Is there a complete gap above band 3 of a hexagonal lattice with plane group p6?

An atom in the infinite continuum has H = −∇² + V with

V = −[cos(3x − y) + cos(2x − 3y) + cos(x + 2y)] + 1.5 [cos(3x − 2y) + cos(2x + y) + cos(x − 3y)].

The coordinates are the phases bᵢ·r of the cell's reciprocal basis, so ∇² = ∂x² + ∂x∂y + ∂y², with energies in units of ħ²b₁²/2m. Reciprocal vectors G = (h, j) have integer entries, and |G|² = h² + hj + j². Bound Δ = min E₄(k) − max E₃(k), over the whole Brillouin zone of the primitive cell.

Bounds are rounded outwards (lower ones down, upper ones up), and squared distances are rounded up. Percentages and bounds on Δ come from the printed numbers, unless marked “before rounding” or “by slope”.

Term by term V ≥ −(1×3 + 1.5×3) = −7.5, and subdividing the cell proves V ≥ v = −4.45. Treated as separate oscillators (uncertified), the wells give no gap above band 3, to the digits shown.

well at (in units of π) | per primitive cell | V | curvatures κ | quanta √(2κ) | lowest level
(0.23, 0.88) | 6 | −4.44 | 10.4, 20.7 | 4.56, 6.43 | 1.06
(2/3, 4/3) | 2 | −0.75 | 2.63, 2.63 | 2.29, 2.29 | 1.54

Symmetry and time reversal leave 1/6 of the zone, a triangle with corners Γ = (0, 0), K′ = (2/3, −1/3) and K = (1/3, 1/3), where |k|² ≤ 1/3. Plane waves up to a cutoff give upper bounds. On the rest H(k) ≥ d(G) = (|G| − |k|max)² − 4.45. If every d exceeds 0.3, subtracting Σ V|G⟩⟨G|V/(d − 0.3) over them (Schur) gives a lower matrix, whose levels below 0.3 are lower bounds at every k. Where a coarse search puts the edges, the two matrices give:

G² up to | waves | least d | E₃ at Γ | E₄ at M = (1/2, 0)
3 | 13 | (√4 − 0.577)² − 4.45 ≈ −2.4 | ≤ 0.521, no lower bound | ≤ 0.520, no lower bound
4 | 19 | (√7 − 0.577)² − 4.45 ≈ −0.2 | ≤ 0.296, no lower bound | ≤ 0.341, no lower bound
13 | 55 | (√16 − 0.577)² − 4.45 ≈ 7.3 | [−0.106, −0.053] | [0.000, 0.057]
27 | 97 | (√28 − 0.577)² − 4.45 ≈ 17.8 | [−0.0799, −0.0752] | [0.0273, 0.0310]
49 | 187 | (√52 − 0.577)² − 4.45 ≈ 39.6 | [−0.078197, −0.078186] | [0.028544, 0.028557]

With 187 waves, the symmetry points and corners show that Δ ≤ 0.029 + 0.079 = 0.108:

k | levels for V = 0 | lower bands, roughly | E₃ | E₄
Γ | 0, 1 (×6) | −0.67, −0.08 | [−0.079, −0.078] | [0.054, 0.055]
M = (1/2, 0) | 1/4 (×2), 3/4 (×2) | −0.51, −0.43 | [−0.157, −0.156] | [0.028, 0.029]
K′ | 1/3 (×3), 4/3 (×3) | −0.45, −0.45 | [−0.281, −0.280] | [0.213, 0.214]

In between, use that H(k) − |k|² is affine in k. Cut the domain into six cells and freeze the three lowest states of each centre. Their top Ritz value is at least E₃ and convex in k, so the corners prove E₃ ≤ −0.006:

corners | top Ritz value there
Γ, (1/3, −1/6), (1/6, 1/6) | −0.006, −0.077, −0.077
(1/6, 1/6), (1/3, −1/6), (1/3, 1/12) | −0.119, −0.042, −0.154
(1/6, 1/6), (1/3, 1/12), K | −0.155, −0.155, −0.261
(1/3, −1/6), (1/2, 0), (1/3, 1/12) | −0.114, −0.145, −0.114
(1/3, −1/6), K′, (1/2, 0) | −0.149, −0.259, −0.094
(1/3, 1/12), (1/2, 0), K | −0.161, −0.106, −0.252

For E₄, cut the domain afresh, and in each cell add to the lower matrix a large multiple of the projector on the centre's three lowest states. That has rank three, so the least eigenvalue μ is still at most E₄. For any point c, μ − |k − c|² is concave in k, so its least value at the corners bounds the whole cell. With rounded entries this gives E₄ ≥ −0.018:

corners | μ there | c | squared distance to c | least difference
Γ, (1/3, −1/6), (1/6, 1/6) | 0.021, 0.060, 0.059 | (0.09, 0) | 0.009, 0.047, 0.047 | 0.012
(1/6, 1/6), (1/3, −1/6), (1/3, 1/12) | 0.094, 0.022, 0.052 | (0.33, −0.1) | 0.055, 0.005, 0.035 | 0.017
(1/6, 1/6), (1/3, 1/12), K | 0.130, 0.054, 0.208 | (1/3, 1/12) | 0.021, 0, 0.063 | 0.054
(1/3, −1/6), (1/2, 0), (1/3, 1/12) | 0.087, 0.022, 0.016 | (0.39, 0.05) | 0.063, 0.010, 0.003 | 0.012
(1/3, −1/6), K′, (1/2, 0) | 0.129, 0.207, −0.018 | (1/2, 0) | 0.084, 0.084, 0 | −0.018
(1/3, 1/12), (1/2, 0), K | 0.059, −0.010, 0.203 | (1/2, 0) | 0.021, 0, 0.084 | −0.010

Conversely, E₃ ≥ −0.078197 at Γ and E₄ ≤ 0.028557 at M = (1/2, 0), so Δ ≤ 0.106754. The slack is the distance to that, as a share of its size. Now bisect the worst cell repeatedly, each half keeping its parent's bound if that is better. Here the corner values and distances aren't rounded. For comparison, the last column uses only that √(E + 4.45) has slope at most 1 in k, with at least as many cells.

cells | max E₃ ≤ | min E₄ ≥ | Δ ≥ | slack | time | Δ ≥, by slope
1 + 1 | 0.072 | −0.095 | −0.167 | 256% | 31 ms | −2.611
6 + 6 | −0.006 | −0.018 | −0.012 | 111% | 0.3 s | −1.283
24 + 24 | −0.0753 | 0.0216 | 0.0969 | 9.2% | 1.1 s | −0.588
100 + 100 | −0.078186 | 0.028539 | 0.106725 | 0.027% | 3.7 s | −0.212

So 0.106725 ≤ Δ ≤ 0.106754, and the gap is complete. Before rounding, the cutoff's uncertainty in the two levels behind the upper bound makes up 81% of this interval. Discarding the cells whose bounds rule them out puts the maximum within 0.048 of Γ and the minimum within 0.016 of M = (1/2, 0), up to symmetry, so the gap is indirect.

The same proof at other depths gives:

V scaled by | max E₃ | min E₄ | Δ
0.25 | [0.914, 0.915] | [0.702, 0.703] | [−0.213, −0.211]
0.5 | [0.681, 0.683] | [0.566, 0.567] | [−0.117, −0.114]
0.75 | [0.341, 0.342] | [0.345, 0.346] | [0.003, 0.005]
1 | [−0.078197, −0.078186] | [0.028539, 0.028557] | [0.106725, 0.106754]

The gap opens between 0.5 and 0.75 times this depth.